Carrying a lower bound's operators from one geometry to the next: 6 electrons in 6 orbitals of the molecule OC1C=C1 with its C2–O–H5 angle at 80°

The molecule C₃H₄O (SMILES OC1C=C1, with its heavy atoms numbered from the left), with its C2–O–H5 angle set to 80°. Bond lengths in Å: C2–C3 1.49; C3–C4 1.30; O–H5 0.96. We keep 6 electrons in 6 localized RHF/6-31G* orbitals, and freeze the other 24. Filled in the mean field: 1 = σ(O–H5), 2 = σ(C2–C3), 3 = π(C3–C4). Empty: 4 = π*(C3–C4), 5 = σ*(O–H5), 6 = σ*(C2–C3).

Let a_p and b_p remove an up and a down electron from orbital p, and E_pq = a_p†a_q + b_p†b_q. Then H = Σ h_pq E_pq + ½ Σ (pq|rs) (E_pq E_rs − δ_qr E_ps) is defined by these rounded integrals, with h_pq = h_qp and (pq|rs) = (qp|rs) = (rs|pq). Any others are set to zero. That can drop small repulsion integrals. With that and the rounding, this H is only a model of the active space. Energies are in millihartree.
h11 = −2598, h22 = −2651, h33 = −2077, h44 = −1757, h55 = −1535, h66 = −1810, h12 = 45, h14 = −3, h15 = −130, h16 = 18, h23 = −32, h24 = −16, h25 = −4, h26 = −5, h34 = −119, h35 = −7, h36 = −8, h45 = −5, h46 = 6, h56 = −16
(11|11) = 812, (11|22) = 256, (11|33) = 207, (11|44) = 201, (11|55) = 696, (11|66) = 274, (22|22) = 666, (22|33) = 403, (22|44) = 410, (22|55) = 244, (22|66) = 615, (33|33) = 461, (33|44) = 468, (33|55) = 202, (33|66) = 402, (44|44) = 503, (44|55) = 197, (44|66) = 414, (55|55) = 676, (55|66) = 261, (66|66) = 618
(15|15) = 179, (16|16) = 7, (23|23) = 20, (24|24) = 17, (26|26) = 149, (34|34) = 134, (36|36) = 13, (46|46) = 17, (56|56) = 4
(11|12) = −6, (11|13) = 4, (11|14) = 17, (11|15) = 75, (11|16) = 46, (11|23) = 8, (11|24) = 6, (11|25) = 4, (11|26) = 47, (11|34) = −7, (11|35) = −7, (11|45) = 6, (11|56) = 23, (22|12) = 6, (22|13) = −8, (22|14) = −4, (22|15) = 20, (22|16) = −24, (22|23) = 4, (22|24) = 3, (22|25) = −6, (22|34) = 77, (22|35) = 5, (22|36) = 6, (22|56) = −21, (33|12) = 5, (33|13) = −4, (33|14) = −5, (33|15) = 8, (33|16) = −14, (33|26) = −49, (33|35) = 9, (33|56) = −10, (44|12) = 7, (44|13) = −4, (44|14) = −5, (44|15) = 7, (44|16) = −16, (44|25) = 3, (44|26) = −70, (44|34) = 4, (44|35) = 9, (44|45) = −3, (44|56) = −11, (55|12) = −8, (55|13) = 5, (55|14) = 13, (55|16) = 35, (55|23) = 7, (55|24) = 5, (55|25) = 5, (55|26) = 44, (55|34) = −10, (55|35) = −8, (55|45) = 4, (55|56) = 17, (66|12) = 4, (66|13) = −7, (66|14) = −3, (66|15) = 20, (66|16) = −23, (66|23) = 3, (66|25) = −5, (66|26) = 6, (66|34) = 77, (66|35) = 5, (66|36) = 5, (66|56) = −21
(12|26) = −11, (12|34) = 5, (13|34) = −3, (14|15) = 3, (15|16) = 13, (15|23) = 4, (15|34) = 7, (15|45) = 5, (15|56) = 16, (16|26) = 4, (16|34) = −6, (16|56) = 4, (23|24) = 17, (23|26) = 3, (23|36) = −11, (23|46) = −15, (24|36) = −12, (24|46) = −16, (25|26) = −9, (26|34) = −52, (34|45) = 4, (34|56) = −5, (36|46) = 13

E₀ is the lowest energy of this finite-basis H for 6 electrons with total spin 0. ⟨H⟩ is linear in the moments γ_pq = ⟨E_pq⟩ and Γ(pq|rs) = ⟨E_pq E_rs⟩ − δ_qr γ_ps, the spin-free one- and two-electron reduced density matrices (RDMs). As H is real, we can take the state to be real, with γ_pq = γ_qp and Γ(pq|rs) = Γ(rs|pq) = Γ(qp|sr). Minimizing ⟨H⟩ over all values of the moments that meet a chosen set of necessary conditions is a semidefinite program, and gives a lower bound (the variational 2-RDM method, or bootstrap).

Our operators are the excitations E_pq, the triplet excitations M_pq = √6 b_p†a_q, the singlet pairs S_pq = b_q a_p + b_p a_q, the triplet pairs T_pq = √6 a_q a_p, the hole pairs S† and T†, and c_p = √2 a_p and c†. The square roots only clear fractions. Averaging a state over all directions of its spin leaves γ and Γ unchanged, so we always do so, for trial states too. Then γ and Γ determine the averages of our operators' products. Normal ordering gives
⟨E_pq†E_rs⟩ = δ_pr γ_qs + Γ(qp|rs)
⟨M_pq†M_rs⟩ = 3δ_pr γ_qs − Γ(qp|rs) − 2Γ(qs|rp)
⟨S_pq†S_rs⟩ = Γ(pr|qs) + Γ(ps|qr)
⟨T_pq†T_rs⟩ = Γ(pr|qs) − Γ(ps|qr)

The N-representability conditions that we impose are:
- Sum rules, two for the number of electrons and one for the total spin: Σ γ_pp = 6, Σ_r Γ(pq|rr) = 5γ_pq and Σ_r Γ(pr|rq) = −γ_pq.
- Box bounds: 0 ≤ γ_pp ≤ 2, 0 ≤ Γ(pp|qq) ≤ 4, and any other γ is within ±1 and Γ within ±2.
- ⟨A†A⟩ ≥ 0 for each single operator A above.
- The square O†O has ⟨O†O⟩ ≥ 0 for every real combination O of the operators in a chosen basis, so that their moment matrix ⟨A†B⟩ is positive semidefinite. It has a block for each type of operator, and the constant 1 counts as type E. Complete blocks give the P (S, T), Q (S†, T†) and G (E, M) conditions.

This H is small enough to diagonalize, so we do that first. To make a trial state, we take the main kets of the exact lowest state, and optimize and round their amplitudes. This trial state, which we don't normalize, gives an upper bound. In its kets, pq creates the singlet pair a_p†b_q† + a_q†b_p†, and pp creates a_p†b_p†.
ψ = 500|11 22 33⟩ − 90|11 22 44⟩ − 47|22 33 55⟩ − 42|11 33 66⟩ + 9|11 44 66⟩ − 8|11 23 46⟩ + 8|11 26 34⟩ + 8|22 44 55⟩ − 5|11 33 44⟩ − 4|22 33 56⟩ + 4|33 55 66⟩ − 3|11 22 66⟩ − 3|15 22 33⟩ + 2|12 33 66⟩ − 2|15 22 34⟩ + 2|16 22 34⟩ − |26 34 55⟩
Its energy is U ≈ −9348.106, and its correlation energy, counted from its first ket, is 59. The orbitals hold 1.98, 1.98, 1.93, 0.07, 0.02 and 0.02 electrons. By the gap we mean U minus the lower bound, and by a gain or loss a rise or fall of the lower bound. We also solve with complete blocks beforehand, and use that bound and E₀ to judge our progress and decide when to stop.

We start from 61 operators, and add 15 by a quick search that, after each solve, takes the candidate with the highest estimated gain per operator. That gives this basis:
Complete blocks: c, c†
Block E: all but E14, E21, E23, E25, E31, E41, E42, E45, E46, E52, E53, E56, E61, E63 and E64
Block M: M11, M14, M15, M16, M22, M25, M26, M33, M34, M43, M44, M51, M55, M56, M62, M65, M66
Block S: S11, S15, S22, S26, S33, S34, S44, S55, S66
Block S†: S11†, S15†, S22†, S26†, S33†, S34†, S44†, S55†, S66†
Block T: T15, T26, T34, T45
Block T†: T15†, T26†, T34†
The bound is then −9373.93.

At each step we look for single operators or small groups that would rule out the current minimizer, and shortlist them, mainly by cheap estimates that use ψ. We try each candidate by solving again, and keep the one that raises the bound most per operator. Those that we show or work through are picked afterwards: the winner, and a sample that favours large gains and violations. Choices are made before rounding, and ties or very near ties are broken arbitrarily. Gains, losses and computed bounds follow from the rounded gaps, so a very small gain or loss shows as zero. Moments, matrix entries, weights and other diagnostics are each rounded from unrounded values, so they can disagree in the last digits, or show as zero when small. Numbers are computed in floating point unless they are called proved. Proved bounds are rounded outwards, and the windows between them come from the printed numbers, as do percentages. By the minimizer we mean the optimal moments, taken near their analytic centre if they aren't unique.

The dual solution is a certificate: it writes ⟨H⟩ as the bound plus nonnegative terms, such as weighted squares. A term's slack is its value in ψ, so the slacks add up to the gap and show where the bound, or ψ, falls short. In a tight certificate, an operator's square can therefore have a large weight only if the operator nearly annihilates ψ. A certificate's split into squares isn't unique, so squares that we quote in different places can come from different splits. If a square averages to −v at the minimizer, forcing it up to zero should raise the bound by about kv²/2, where k is its stiffness. A new operator often gains more than that, since it allows other squares too. One extra solve gives the stiffness of every square: 1/k = gᵀ(∇²Φ)⁻¹g, where g is the gradient of that average with respect to the independent moments, and Φ = −μ Σ log det is the interior-point solver's barrier, summed over the blocks and scalar inequalities, at the central path's point with μ = gap/200. These estimates can be a poor guide, so we leave them out at steps where box bounds account for much of the gap.

Step 1. The gap is 25.82. We try 29 candidates, and show 7.
Terms with most slack, taking at most one from each block: the square of E32 + 0.8 E15 + 0.62 E11 − 1.14 + … with weight 24 has 3.7; 1.7(2 − Γ(14|22)) has 3.4; the square of M26 − 0.32 M66 + 0.25 M55 + 0.22 M44 + … with weight 73 has 2.4.
(a) The minimizer has Γ(16|64) = 1.00 (0.00 in ψ; coefficient 0 in ⟨H⟩), γ66 = 0.03, Γ(16|61) = 0.00 and Γ(46|64) = −0.02. For O = E16 − E46,
⟨O†O⟩ = [γ66 + Γ(16|61)] + [γ66 + Γ(46|64)] − 2Γ(16|64) = 0.03 + 0.01 − 2.00 = −1.96, against 0.02 in ψ.
Adding E46 would give the enlarged matrix the lowest eigenvalue −1.0, whose eigenvector's square has stiffness 7.7, which suggests a gain of 3.9. It gains 7.38.
(b) The minimizer has Γ(14|66) = −2 (0.00 in ψ; coefficient −6 in ⟨H⟩, counting every term with this moment), Γ(11|66) = 0.01 and Γ(44|66) = 0.04. For O = M16 − M46,
⟨O†O⟩ = [3γ66 − 2Γ(11|66) − Γ(16|61)] + [3γ66 − 2Γ(44|66) − Γ(46|64)] + 2[2Γ(14|66) + Γ(16|64)] = 0.07 + 0.03 − 6.00 = −5.90, against 0.04 in ψ.
Adding M46 would give eigenvalue −3.0 and stiffness 1.4, so we expect 6.3. It gains 3.64.
Gains from other candidates: E14 → 5.89; E23 → 4.98; M12 and M42 → 5.51; M13 → 1.61; T12† and T24† → 4.68.
We keep E46, which moves an electron from σ*(C2–C3) to π*(C3–C4). Since E46 takes an electron from the nearly empty σ*(C2–C3), it nearly annihilates ψ, and its square averages to only 0.018 there. The new certificate has E46 in the square of E46 − 0.52 E32 − 0.35 E24 − 0.02 E43 + …, with weight 91, and its cross terms with E46 supply −3.7 of the coefficient −16 of γ36 in ⟨H⟩.

Step 2. The gap is 18.44. We try 29 candidates, and show 10.
Slack in each block or other part of the certificate, leaving out any that rounds to zero: E 11.6, M 3.2, S 0.4, S† 0.7, T 0.1, c† 2.4.
Terms with most slack: the square of E11 + 0.9 E55 + 0.66 E32 − 2.44 + … with weight 45 has 3.4; the square of c2† − 0.96 c1† + 0.04 c3† − 0.03 c4† + … with weight 64 has 2.2; the square of M15 + 0.86 M14 + 0.4 M16 − 0.39 M66 + … with weight 13 has 1.3.
The off-diagonal moments that lower the minimizer's energy most, relative to ψ, are Γ(15|15) = −0.23 (−0.19 in ψ; coefficient 179 in ⟨H⟩), Γ(34|34) = −0.39 (−0.35 in ψ; coefficient 134 in ⟨H⟩), Γ(16|22) = 0.09 (0.00 in ψ; coefficient −48 in ⟨H⟩) and Γ(26|26) = −0.193 (−0.167 in ψ; coefficient 149 in ⟨H⟩).
add | lowest eigenvector of the enlarged matrix | eigenvalue −v | eigenvector's square in ψ | k | kv²/2 | gain
E21 | 0.7 E21 + 0.5 E24 + 0.4 E34 + 0.3 E15 + … | −0.16 | 0.010 | 21 | 0.27 | 3.33
E23 | 0.7 E23 + 0.6 E15 + 0.2 E26 − 0.2 E34 + … | −0.39 | 0.012 | 18 | 1.4 | 3.82
E45 | 0.7 E45 + 0.6 E34 + 0.3 E26 + 0.2 E65 + … | −0.31 | 0.016 | 27 | 1.3 | 1.84
M23 | 0.7 M23 − 0.4 M15 + 0.4 M34 − 0.3 M55 + … | −0.57 | 0.026 | 0.029 | <0.01 | 0.86
M41 | 0.7 M15 − 0.4 M11 + 0.4 M44 − 0.1 M41 + … | −0.080 | 0.084 | 46 | 0.15 | 1.09
M45 | 0.7 M45 − 0.7 M34 − 0.1 M11 + 0.1 M22 + … | −0.89 | 0.029 | 3.8 | 1.5 | 1.74
S35 | 0.7 S35 + 0.7 S44 + 0.1 S33 + 0.03 S22 + … | −0.57 | 0.014 | 5.1 | 0.83 | 1.05
S46 | 0.7 S46 − 0.6 S34 − 0.3 S44 − 0.1 S26 + … | −0.12 | 0.005 | 21 | 0.15 | 0.35
S14† | 0.7 S14† + 0.6 S34† + 0.3 S15† + 0.2 S33† + … | −0.16 | 0.016 | 40 | 0.51 | 1.94
T36† | 0.9 T26† + 0.4 T36† − 0.04 T34† + 0.03 T15† | −0.047 | 0.028 | 410 | 0.45 | 0.54
We keep E23, which moves an electron from π(C3–C4) to σ(C2–C3). Since E23 puts an electron into the nearly full σ(C2–C3), it nearly annihilates ψ, and its square averages to only 0.018 there. The new certificate has E23 in the square of E46 − 0.71 E32 + 0.61 E23 + 0.16 E15 − 2.35 + …, with weight 37, and its cross terms with E23 supply 7.1 of the coefficient 8 of Γ(15|32) in ⟨H⟩.

Step 3. The gap is 14.62. We try 26 candidates.
As a check, we then solve for each operator not yet in block E, with these gains: E14 → 1.63; E21 → 3.05; E25 → 0.90; E31 → 0.76; E41 → 1.65; E42 → 0.38; E45 → 2.27; E52 → 0.65; E53 → 0.38; E56 → 0.72; E61 → 0.90; E63 → 0.20; E64 → 1.07.
And for each not yet in block M: M12 → 1.28; M13 → 0.51; M21 → 0.60; M23 → 0.11; M24 → 0.10; M31 → 0.48; M32 → 0.09; M35 → 0.60; M36 → 0.13; M41 → 1.26; M42 → 0.06; M45 → 2.20; M46 → 0.34; M52 → 0.64; M53 → 0.16; M54 → 1.75; M61 → 0.45; M63 → 0.01; M64 → 0.30.
And for each not yet in block S: S12 → 0.07; S13 → 0.22; S14 → 0.70; S16 → 0.01; S23 → 0.05; S24 → 0.23; S25 → 0.24; S35 → 1.46; S36 → 0.12; S45 → 1.32; S46 → 0.17; S56 → 0.50.
The best of these is also the best of our candidates. We keep E21, which moves an electron from σ(O–H5) to σ(C2–C3). The new certificate has E21 in the square of E11 + 0.99 E55 − 0.29 E21 − 2.42 + …, with weight 221.

In tables, O combines the new operators, and perhaps some already in the basis, so that its square has a negative average at the minimizer.

Steps 4 to 8, showing only what we keep:
step | gap | add | O | ⟨O†O⟩ | in ψ | gain
4 | 11.57 | M45 | M45 − 0.9 M34 | −1.4 | 0.20 | 2.04
5 | 9.53 | E41 | E36 + 0.4 E15 + 0.1 E41 | −0.019 | 0.021 | 1.26
6 | 8.27 | E61 | E34 + 0.2 E43 − 0.06 E61 − 0.05 E62 | −0.0050 | 0.0071 | 1.16
7 | 7.11 | E14 | E14 + E34 + 0.2 E43 | −0.14 | 0.006 | 1.08
8 | 6.03 | M52 | M55 − 0.8 M22 − 0.3 M26 − 0.1 M52 | −0.029 | 0.069 | 0.79

With 8 operators added, the gap is 5.24. We stop here, and accept this gap against the 2.063 that complete blocks would leave. We try removing each operator in turn, and drop 26 that add little. We keep these, with a gap of 5.62:
Block E: all but E25, E31, E42, E45, E52, E53, E56, E63, E64 and E66
Block M: M14, M15, M22, M25, M26, M33, M34, M43, M44, M45, M51, M52, M55, M56, M62, M65, M66
Block S: S22, S26, S33, S34, S44, S66
Block S†: S11†, S22†, S33†, S44†, S55†, S66†
Block T: T26, T34

The sum-of-squares certificate for the conditions that we chose, rounded to rational numbers and verified in exact arithmetic, proves E₀ ≥ −9353.73. These are some of its main squares:
weight | operator | slack
647 | E55 + 0.99 E11 + 0.28 E33 − 2.52 + … | 0.2
482 | E15 + 0.1 E51 − 0.05 E33 + 0.05 + … | 0.2
398 | E26 − 0.26 E44 − 0.21 E33 + 0.41 + … | 0.3
183 | E34 − 0.42 E44 − 0.42 E33 + 0.83 + … | 0.3
The sum E11 + E55 counts the electrons in σ(O–H5) and σ*(O–H5) together, and that number fluctuates much less than its parts: its variance is 0.00021 in ψ, against 0.035 for E55 alone.
To see why E15 and E51 go together, note that E15|22 33 55⟩ = E51|11 22 33⟩. These kets have amplitudes −47 and 500 in ψ, so they cancel in E15 + 0.094 E51. Its square averages to 0.00041 in ψ, against 0.018 for E15 alone.
The sum E33 + E44 counts the electrons in π(C3–C4) and π*(C3–C4) together, and that number fluctuates much less than its parts: its variance is 0.0005 in ψ, against 0.12 for E44 alone.

With the trial state, we have proved −9353.73 ≤ E₀ ≤ −9348.10, a window of 5.63, or 10% of ψ's correlation energy. Our earlier diagonalization gave E₀ ≈ −9348.44, so the lower bound is off by 5.29 and the upper by 0.34.

The next geometry: 6 electrons in 6 orbitals of the molecule OC1C=C1 with its C2–O–H5 angle at 160°. We number each geometry's orbitals to match the last as well as we can, by their names, integrals and mean-field density, and carry each operator over by those numbers. H now has these integrals:
h11 = −2777, h22 = −2598, h33 = −2036, h44 = −1705, h55 = −1408, h66 = −1751, h12 = 10, h13 = −28, h14 = 2, h15 = −215, h16 = −1, h23 = −38, h24 = −20, h25 = −22, h26 = 15, h34 = −132, h35 = −10, h36 = −13, h45 = −6, h46 = 7, h56 = 26
(11|11) = 840, (11|22) = 231, (11|33) = 190, (11|44) = 184, (11|55) = 698, (11|66) = 245, (22|22) = 668, (22|33) = 404, (22|44) = 406, (22|55) = 209, (22|66) = 614, (33|33) = 460, (33|44) = 467, (33|55) = 173, (33|66) = 404, (44|44) = 503, (44|55) = 168, (44|66) = 411, (55|55) = 692, (55|66) = 218, (66|66) = 615
(15|15) = 155, (16|16) = 3, (23|23) = 21, (24|24) = 17, (26|26) = 149, (34|34) = 133, (36|36) = 14, (46|46) = 16
(11|12) = 16, (11|13) = 20, (11|14) = 9, (11|15) = 134, (11|16) = 30, (11|23) = 11, (11|24) = 7, (11|25) = −10, (11|26) = 37, (11|35) = −11, (11|45) = 4, (11|56) = 19, (22|12) = −13, (22|13) = −11, (22|14) = −5, (22|15) = 25, (22|16) = −12, (22|23) = 3, (22|24) = 5, (22|25) = 19, (22|34) = 77, (22|35) = 8, (22|36) = 8, (22|45) = 4, (22|56) = −7, (33|12) = −5, (33|13) = −11, (33|15) = 15, (33|16) = −5, (33|25) = 11, (33|26) = −50, (33|35) = 14, (33|56) = −6, (44|12) = −5, (44|13) = −12, (44|15) = 15, (44|16) = −5, (44|25) = 11, (44|26) = −69, (44|35) = 15, (44|56) = −8, (55|12) = 16, (55|13) = 20, (55|14) = 6, (55|15) = 29, (55|16) = 21, (55|23) = 10, (55|24) = 6, (55|25) = −15, (55|26) = 29, (55|35) = −16, (55|56) = 12, (66|12) = −12, (66|13) = −10, (66|14) = −4, (66|15) = 29, (66|16) = −11, (66|23) = 3, (66|24) = 5, (66|25) = 17, (66|26) = 5, (66|34) = 78, (66|35) = 9, (66|36) = 7, (66|45) = 4, (66|56) = −6
(12|26) = −4, (14|26) = 3, (14|34) = −5, (15|16) = 8, (15|25) = 7, (15|26) = 7, (15|35) = 7, (15|56) = 10, (16|26) = −3, (23|24) = 17, (23|26) = 5, (23|36) = −11, (23|46) = −15, (24|36) = −12, (24|46) = −15, (25|26) = −4, (25|34) = 4, (26|34) = −51, (26|35) = −4, (26|45) = −3, (26|46) = 3, (26|56) = 8, (34|45) = 7, (34|46) = −3, (34|56) = −4, (36|46) = 13

As before, we first diagonalize H, solve with complete blocks, and make a trial state:
ψ = 500|11 22 33⟩ − 90|11 22 44⟩ − 42|11 33 66⟩ − 32|22 33 55⟩ + 9|11 44 66⟩ − 8|11 23 46⟩ + 8|11 26 34⟩ + 6|22 44 55⟩ − 5|11 33 44⟩ − 4|11 22 34⟩ − 4|13 22 44⟩ − 3|11 22 66⟩ + 3|33 55 66⟩ − 2|11 26 44⟩ + 2|11 33 56⟩ + 2|12 33 55⟩ − 2|15 22 33⟩ − |11 25 34⟩ − |15 26 33⟩ − |22 33 56⟩ − |26 34 55⟩
Its energy is U ≈ −9647.774, and its correlation energy, counted from its first ket, is 52. The orbitals hold 1.99, 1.98, 1.93, 0.07, 0.01 and 0.02 electrons.

With the same 58 operators, the bound is −9671.50 and the gap is 23.73. This is what removing some of them would lose, for the last H and for this one:
operator | loss before | loss now
1 | 145.3 | 144.7
E15 | 11.94 | 15.9
E26 | 58.4 | 75.1
E34 | 93.2 | 75.8
E36 | 47.2 | 66.8
E46 | 14.51 | 40.0
M62 | 4.54 | 2.82

Step 1. The gap is 23.73. We try 29 candidates, and show 9.
Terms with most slack: 8.0(2 + Γ(25|34)) has 16.
(a) The minimizer has Γ(25|34) = −2 (−0.01 in ψ; coefficient 8 in ⟨H⟩), Γ(24|35) = 0.95 (0.00 in ψ; coefficient 0 in ⟨H⟩), Γ(22|33) = 3.81, Γ(23|32) = −1.91, Γ(44|55) = 0.02 and Γ(45|54) = −0.01. For O = T45 − 0.4 T23,
⟨O†O⟩ = [Γ(44|55) − Γ(45|54)] + 0.16[Γ(22|33) − Γ(23|32)] − 0.8[Γ(24|35) − Γ(25|34)] = 0.03 + 0.92 − 2.36 = −1.41, against 0.91 in ψ.
Adding T23 and T45 would constrain Γ(25|34), whose box-bound term has slack 15.9. They gain 13.21, and separately they gain 0.09 and 0.00.
(b) The minimizer has γ33 = 1.92, γ55 = 0.01, Γ(25|52) = −0.01 and Γ(34|43) = 0.00. For O = E25 + 0.6 E43,
⟨O†O⟩ = [γ55 + Γ(25|52)] + 0.36[γ33 + Γ(34|43)] + 1.2Γ(25|34) = 0.00 + 0.69 − 2.40 = −1.71, against 0.69 in ψ.
Adding E25 would constrain Γ(25|34), whose box-bound term has slack 15.9. It gains 16.29.
(c) The minimizer has γ44 = 0.08, Γ(24|42) = −0.07 and Γ(35|53) = 0.00. For O = E24 − 0.4 E53,
⟨O†O⟩ = [γ44 + Γ(24|42)] + 0.16[γ33 + Γ(35|53)] − 0.8Γ(24|35) = 0.01 + 0.31 − 0.76 = −0.44, against 0.31 in ψ.
Adding E53 gains 14.07.
Gains from other candidates: E52 → 16.24; M35 and M42 → 14.75; M54 → 0.13; S24 → 0.31; S55 → 0.08; T23† and T45† → 13.66.
We keep E25, which moves an electron from σ*(O–H5) to σ(C2–C3).

Step 2. The gap is 7.44. We try 30 candidates, and show 7.
Slack by part: single operators 0.1, E 5.7, M 1.1, S 0.2, S† 0.2, T 0.1.
Terms with most slack: the square of E46 − 0.63 E35 − 0.58 E32 + 0.36 E23 + … with weight 58 has 1.5; the square of M66 + 0.86 M22 + 0.51 M44 + 0.22 M33 + … with weight 75 has 0.39.
(a) The minimizer has Γ(26|46) = −0.093 (0.00 in ψ; coefficient 6 in ⟨H⟩), Γ(22|44) = 0.14, Γ(24|42) = −0.07 and Γ(66|66) = 0.02. For O = S66 + 0.9 S24,
⟨O†O⟩ = 2Γ(66|66) + 0.81[Γ(22|44) + Γ(24|42)] + 3.6Γ(26|46) = 0.04 + 0.06 − 0.33 = −0.23, against 0.079 in ψ.
Adding S24 would give eigenvalue −0.15 and stiffness 25, so we expect 0.28. It gains 0.32.
(b) The minimizer has Γ(15|35) = −0.12 (0.00 in ψ; coefficient 14 in ⟨H⟩) and Γ(35|35) = −0.20 (0.00 in ψ; coefficient 0 in ⟨H⟩). For A = E35, B = E15, C = E51 and D = E53,
⟨A†A⟩ = γ55 + Γ(35|53) = 0.012
⟨A†B⟩ = Γ(15|53) = 0.007, ⟨B†B⟩ = γ55 + Γ(15|51) = 0.011
⟨A†C⟩ = Γ(15|35) = −0.12, ⟨B†C⟩ = Γ(15|15) = −0.14, ⟨C†C⟩ = γ11 + Γ(15|51) = 1.99
⟨A†D⟩ = Γ(35|35) = −0.20, ⟨B†D⟩ = Γ(15|35) = −0.12, ⟨C†D⟩ = γ13 + Γ(15|53) = 0.02, ⟨D†D⟩ = γ33 + Γ(35|53) = 1.93
So O = A + 0.7B + 0.1C + 0.1D has ⟨O†O⟩ = −0.034, against 0.026 in ψ.
Adding E53 would give eigenvalue −0.035 and stiffness 88, so we expect 0.05. It gains 1.48.
Gains from other candidates: E64 → 1.19; S55 → 0.05; T14 → 0.41; T14 and T23 → 0.52; T15† and T35† → 0.70.
We keep E53, which moves an electron from π(C3–C4) to σ*(O–H5).

Steps 3 and 4, showing only what we keep:
step | gap | add | O | ⟨O†O⟩ | in ψ | gain
3 | 5.96 | E64 | E25 − 0.8 E64 | −0.22 | 0.043 | 1.16
4 | 4.80 | E52 | E34 + 0.2 E43 + 0.05 E52 − 0.04 E41 − 0.04 E62 | −0.0033 | 0.0080 | 0.52

With 4 operators added, the gap is 4.28. We stop here, and accept this gap against the 1.800 that complete blocks would leave. We try removing each operator in turn, but drop none.

The sum-of-squares certificate for the conditions that we chose, rounded to rational numbers and verified in exact arithmetic, proves E₀ ≥ −9652.05. These are some of its main squares:
weight | operator | slack
716 | E55 + E11 + 0.25 E33 − 2.48 + … | 0.19
418 | E26 − 0.2 E44 − 0.17 E33 + 0.3 + … | 0.32
189 | E44 + 0.98 E33 − 0.41 E34 − 2 + … | 0.28
98 | M26 − 0.11 M34 − 0.09 M62 + 0.06 M44 + … | 0.05
The sum E11 + E55 counts the electrons in σ(O–H5) and σ*(O–H5) together, and that number fluctuates much less than its parts: its variance is 0.00021 in ψ, against 0.017 for E55 alone.

With the trial state, we have proved −9652.05 ≤ E₀ ≤ −9647.77, a window of 4.28, or 8.2% of ψ's correlation energy. Our earlier diagonalization gave E₀ ≈ −9648.01, so the lower bound is off by 4.04 and the upper by 0.24.

Here is a summary, with the gap that each H has if we give it the final basis, or complete blocks:
C2–O–H5 in degrees | gap at first | added | dropped | kept | gap then | with the final basis | with complete blocks
80 | 25.82 | 8 | 26 | 58 | 5.62 | 3.88 | 2.063
160 | 23.73 | 4 | 0 | 62 | 4.28 | 4.28 | 1.800